Boundary terms in a cluster bound for the extended Hubbard model on a two-dimensional net with four-rings, 8-rings and four sites per cell at n = 1

Spin-½ electrons move on an infinite two-dimensional lattice with sites A, B, C and D in each cell. Each cell's bonds, with the far end's cell offset in brackets, are of five types:
  α: A–B
  β: A–D, B–C
  γ: C–D
  δ: B–D(0,1), C–A(0,1)
  ζ: D–C(1,1)
Coordination numbers are 3 for A and B, and 4 for C and D.

  H = Σ_bonds [−t T_ij + V q_i q_j] + Σ_sites (U/2) q_i²,

with T_ij = Σ_σ (c†_iσ c_jσ + h.c.) and q_i = n_i − 1. Here t = 1, V = 0.5 and U = 6. There is n = 1 electron per site, and e is the ground-state energy per site.

Take the clusters I = A00 B00 C00 D00 and II = B00 A01 D01 C12, with sites numbered 1 to 4 in that order. Sites are named by position, so B10 is site B of cell (1,0). Which equalities between the means of equivalent operators raise their lower bound on e most, starting from equal weights?

Bounds are rounded outwards (lower ones down, upper ones up). Gaps and percentages come from the printed numbers.

Averaging a ground state over the lattice's symmetries keeps its energy and gives equivalent terms equal means. The equivalent sites are A ~ B and C ~ D. So if a cluster operator h has the same total coefficient, for each type of term, as one cell of H, then 4e = ⟨h⟩, which is at least the lowest level λ of h over all sectors of particle number and Sᶻ. Particle–hole symmetry makes a chemical potential unnecessary. A cluster's means refer to the lowest state of h, or to a mixture if there are several. Cluster I has the bonds α 12, β 14 23, γ 34. Cluster II has the bonds β 23, δ 13, ζ 34. Equal weights on all their symmetric copies give
  h on I = −(T_12 + T_34) − 0.5(T_14 + T_23) + (q_1² + q_2² + q_3² + q_4²) + 0.5(q_1 q_2 + q_3 q_4) + 0.25(q_1 q_4 + q_2 q_3),
  h on II = −(T_23 + T_34) − 2 T_13 + 2(q_1² + q_2² + q_3² + q_4²) + 0.5(q_2 q_3 + q_3 q_4) + q_1 q_3,
and, adding the two λ, e ≥ −1.5146. The largest sector has 36 states. Some of the means that should agree are (uncertified)
  q_1² in I 0.317, q_1² in II 0.310, q_2² in II 0.056;
  q_3² in I 0.317, q_3² in II 0.353, q_4² in II 0.056;
  T_14 in I 0.037, T_23 in II 0.539;
  q_1 q_4 in I −0.014, q_2 q_3 in II −0.037.

Upper bounds come from trial states. Uncorrelated sites, filled at random so as to minimize just the on-site terms, have energy 0. A Hartree–Fock state in a doubled cell (local spins up to 0.42, hardly any net spin) gives e ≤ −0.5667. Separate strips holding 13/14 of the bonds, in matrix-product states of bond dimension 120, give e ≤ −0.5824. A gap is the distance from a lower bound to −0.5824, relative to the energy 0.5824 gained over the uncorrelated sites.

If operators F and G are equivalent in the lattice, a multiple of F − G may be added to h, and the best one forces ⟨F⟩ = ⟨G⟩. Below, operators are averaged over the permutations generated by (1 2)(3 4) in I. We write S_i for the spin at i, X_ij = Σ_σ (c†_iσ c_jσ + h.c.)(n_i,−σ − ½) and Y_ij = Σ_σ (c†_iσ c_jσ + h.c.)(n_i,−σ − n_j,−σ)². For the five types of operator whose means disagree most, among simple ones on up to three orbitals, imposing just the most violated relation gives
  T_23 in II − T_14 in I, with mean 0.502: e ≥ −1.4729;
  Y_23 in II − Y_14 in I, with mean 0.349: e ≥ −1.4875;
  q_3² in II − q_4² in II, with mean 0.297: e ≥ −1.3925;
  q_1² in I − q_2² in II, with mean 0.261: e ≥ −1.4449;
  X_21 in II − X_12 in II, with mean 0.133: e ≥ −1.4898.
Each step below makes such trials and keeps the best, reoptimizing all coefficients. An arrow is a translation, and ~ another symmetry.
step | F | G | their sites | ⟨F⟩, ⟨G⟩ before | both after | lower bound | its rise as a share of the starting gap
1 | q_3² in II | q_4² in II | D01 ~ C12 | 0.353, 0.056 | 0.282 | −1.3925 | 13%
2 | q_1² in I | q_2² in II | A00 → A01 | 0.317, 0.047 | 0.169 | −1.3188 | 7.9%
3 | T_23 in II | T_14 in I | A01 D01 → A00 D00 | 0.768, 0.079 | 0.284 | −1.2606 | 6.2%
4 | q_1² in II | q_2² in II | B00 ~ A01 | 0.252, 0.153 | 0.204 | −1.2477 | 1.4%
5 | Y_14 in I | Y_23 in II | A00 D00 → A01 D01 | 0.265, 0.119 | 0.185 | −1.2394 | 0.9%
6 | q_3² in I | q_3² in II | C00 ~ D01 | 0.303, 0.247 | 0.262 | −1.2366 | 0.3%
7 | S_2·S_3 in II | S_1·S_4 in I | A01 D01 → A00 D00 | −0.038, −0.103 | −0.073 | −1.2342 | 0.3%
8 | X_21 in II | X_12 in II | A01 B00 ~ B00 A01 | 0.080, 0.032 | 0.045 | −1.2322 | 0.2%
9 | q_1 q_4 in I | q_2 q_3 in II | A00 D00 → A01 D01 | −0.010, −0.016 | −0.013 | −1.2321 | 0.01%

At step 2 the largest mismatch, 0.443 between T_23 in II and T_14 in I, would have gained 0.0356, against 0.0737 for the one kept. Steps 5, 7 and 8 bring in operators that h did not contain. Rounded to three decimals, the final certificate adds to h
  2.07(q_3² in II − q_4² in II) + 0.982(q_1² in I − q_2² in II) + 1.21(T_23 in II − T_14 in I) + 1.026(q_1² in II − q_2² in II) + 0.642(Y_14 in I − Y_23 in II) + 0.466(q_3² in I − q_3² in II) + 0.289(S_2·S_3 in II − S_1·S_4 in I) + 0.235(X_21 in II − X_12 in II) + 0.211(q_1 q_4 in I − q_2 q_3 in II).
With 0, 1, 2, … electrons the lowest levels are about 7.16, 2.83, −0.57, −1.78, −2.442, −1.78, −0.57, 2.83, 7.16 on I; 8.34, 1.41, −2.445, −2.486, −2.486, −2.486, −2.445, 1.41, 8.34 on II. The proved minima give e ≥ [−2.4421 − 2.4862]/4 ≥ −1.2321.

Optimizing the weights of H's terms imposes 6 relations and gives −1.2462. Whole families, with P_ij = c†_i↑ c†_i↓ c_j↓ c_j↑ + h.c., add to that:
family | more relations | lower bound | share of that gap closed
+ Y_ij | 1 | −1.2363 | 1.5%
+ S_i·S_j | 1 | −1.2392 | 1.1%
+ q_i² q_j² | 1 | −1.2450 | 0.2%
+ the families on up to two orbitals together | 5 | −1.2319 | 2.2%
The single families' largest mismatches at the optimized weights are Y_14 in I 0.282 against Y_23 in II 0.129; S_2·S_3 in II 0.002 against S_1·S_4 in I −0.142; q_1² q_4² in I 0.067 against q_2² q_3² in II 0.053.
The families X_ij and P_ij, with two relations in all, gain next to nothing alone and have no row. The last row took <0.1 s from a warm start, and the nine chosen relations reach 99.9% of its gain over their starting point.

The gap 0.6495 of the best bound splits among the terms of H by the difference of their uncertified means:
term | coefficient per site | mean in the bound | in the best trial state | part of the gap
q_i² on A and B | 1.5 | 0.2113 | 0.1362 | −0.113
q_i² on C and D | 1.5 | 0.2594 | 0.1548 | −0.157
T_ij on α bonds | −0.25 | 1.5452 | 0.6429 | 0.226
q_i q_j on α bonds | 0.125 | −0.1956 | −0.0425 | 0.019
T_ij on β bonds | −0.5 | 0.1758 | 0.5833 | −0.204
q_i q_j on β bonds | 0.25 | −0.0128 | −0.0370 | −0.006
T_ij on γ bonds | −0.25 | 1.6817 | 0.5833 | 0.275
q_i q_j on γ bonds | 0.125 | −0.2438 | −0.0371 | 0.026
T_ij on δ bonds | −0.5 | 1.4778 | 0.6046 | 0.437
q_i q_j on δ bonds | 0.25 | −0.1803 | −0.0391 | 0.035
T_ij on ζ bonds | −0.25 | 0.7667 | 0.3461 | 0.105
q_i q_j on ζ bonds | 0.125 | −0.0760 | −0.0236 | 0.007

Result: −1.2319 ≤ e ≤ −0.5824, a gap of 112%. The lower bound comes from adding the families on up to two orbitals together, by a separate certificate that is not shown. The best mean-field energy found, −0.5667, is too high by 0.0157 to 0.6652.